Glauber dynamics of the Ising model with mixed couplings on the rectangular lattice

Every site of the rectangular lattice (each site has 2 horizontal bonds and 2 vertical bonds) has a spin + or −. A configuration's weight has a factor 5/3 per horizontal bond with equal spins and 3/5 per vertical bond with equal spins. At rate 1 each site is redrawn given the rest. Bound the generator's least nonzero decay rate Δ, for all large periodic systems whose sides are multiples of 6 cells.

All bounds and ranges are rounded outwards (lower limits down, upper ones up). The percentage width comes from the printed bounds.

Dobrushin's bound. A one-site difference between two coupled copies heals at rate 1. It spreads to a neighbour no faster than its influence, the total variation by which it changes that neighbour's law. So Δ ≥ 1 − Σ influence. Throughout, outside neighbours are treated as independent, even if shared or adjacent, which only adds cases. A site's law, as one neighbour (the partner) changes, with one row for each value of its odds:
other neighbours | odds +:− without the partner | P(+) if the partner is +, − | influence
horizontal bond:
horizontal +, vertical ++ | 3:5 | 1/2, 9/34 | 4/17
horizontal +, vertical +− | 5:3 | 25/34, 1/2 | 4/17
horizontal +, vertical −− | 125:27 | 625/706, 25/34 | 900/6001
horizontal −, vertical ++ | 27:125 | 9/34, 81/706 | 900/6001
vertical bond:
horizontal ++, vertical + | 5:3 | 1/2, 25/34 | 4/17
horizontal ++, vertical − | 125:27 | 25/34, 625/706 | 900/6001
horizontal +−, vertical + | 3:5 | 9/34, 1/2 | 4/17
horizontal −−, vertical + | 27:125 | 81/706, 9/34 | 900/6001
Here 1 − (2·4/17 + 2·4/17) gives Δ ≥ 1/17.

Pairs. Minus the generator is a sum H of projectors hₓ = 1 − (conditional average over site x), which commute unless adjacent, so H² ≥ H + Σ{h,h′} over bonds. Also {h,h′} ≥ −c(h + h′), with c the two sites' maximal correlation given the rest. The largest distinct values:
bond | their odds without each other | joint weights | c²
horizontal | 3:5, 3:5 | [[9,9], [9,25]] | 144²/(18·34·18·34) = 16/289
vertical | 5:3, 5:3 | [[25,25], [25,9]] | 400²/(50·34·50·34) = 16/289
So the largest c on each bond equals the largest influence, and this gains nothing on Dobrushin.

The coefficient of h may depend on the other sites, which h leaves alone. An exact check shows {h,h′} + ah + a′h′ ≥ 0 with these a, listed by the site's odds without its partner, for partner +, −:
vertical bond: 5:3 → 0.226, 0.255; 125:27 → 0.139, 0.226; 27:125 → 0.226, 0.139; 3:5 → 0.255, 0.226
horizontal bond: 3:5 → 0.226, 0.255; 5:3 → 0.255, 0.226; 125:27 → 0.226, 0.139; 27:125 → 0.139, 0.226
Over its bonds, a site's a add up, for example, to 2·0.226 + 2·0.226 = 0.904 amid horizontal ++, vertical ++; 0.255 + 0.139 + 2·0.255 = 0.904 amid horizontal ++, vertical +−; 2·0.255 + 0.255 + 0.139 = 0.904 amid horizontal +−, vertical ++; 0.226 + 0.226 + 0.226 + 0.226 = 0.904 amid horizontal +−, vertical +−; 2·0.255 + 0.255 + 0.139 = 0.904 amid horizontal +−, vertical −−; 0.139 + 0.255 + 2·0.255 = 0.904 amid horizontal −−, vertical +−; 2·0.226 + 2·0.226 = 0.904 amid horizontal −−, vertical −−. The largest possible sum is 0.904, so Δ ≥ 0.096.

Clusters. A semidefinite program shares the products in H² among the bonds and the connected sets of k sites, so that each set's Σb{h,h′} + Σah is ≥ 0 for every boundary. Then Δ ≥ 1 − Σa, summed over the sets that contain a site.
k | shapes | boundary cases | Δ ≥ (each a constant) | Δ ≥ (each a depends on the neighbours) | unknowns in the latter | seconds
2 | 2 | 20 | 0.0588 | 0.0989 | 16 | 0.02
3 | 3 | 128 | 0.0588 | 0.120 | 85 | 0.2
4 | 9 | 807 | 0.0884 | 0.134 | 283 | 5
Without the positive products of non-neighbours, k = 4 gives 0.127.

Upper bound. Δ ≤ ⟨H²⟩/⟨H⟩ for any test function. Take Σεₓuₓ, with u = 1, −1 on +, − and ε changing sign across vertical bonds only. With dₓ = hₓuₓ, the ratio is 1 + 2Σ_bonds Re(ε*ε′)⟨dd′⟩/Σ_sites |ε|²⟨d²⟩. Each average lies between its extremes over all boundary conditions of a surrounding patch:
patch | ⟨d²⟩ | ⟨dd′⟩ horizontal | ⟨dd′⟩ vertical | Δ ≤
8 sites (0.01 s) | 0.647 to 0.819 | −0.179 to −0.12 | 0.12 to 0.179 | 0.414
10 sites (0.02 s) | 0.672 to 0.795 | −0.173 to −0.127 | 0.127 to 0.173 | 0.362
14 sites (0.03 s) | 0.699 to 0.785 | −0.167 to −0.137 | 0.137 to 0.167 | 0.302
20 sites (0.6 s) | 0.727 to 0.772 | −0.163 to −0.145 | 0.145 to 0.163 | 0.249
Per cell, the last is 1 + (−2·0.145 − 2·0.145)/(0.772). So 0.134 ≤ Δ ≤ 0.249, a width of 46% of the upper bound.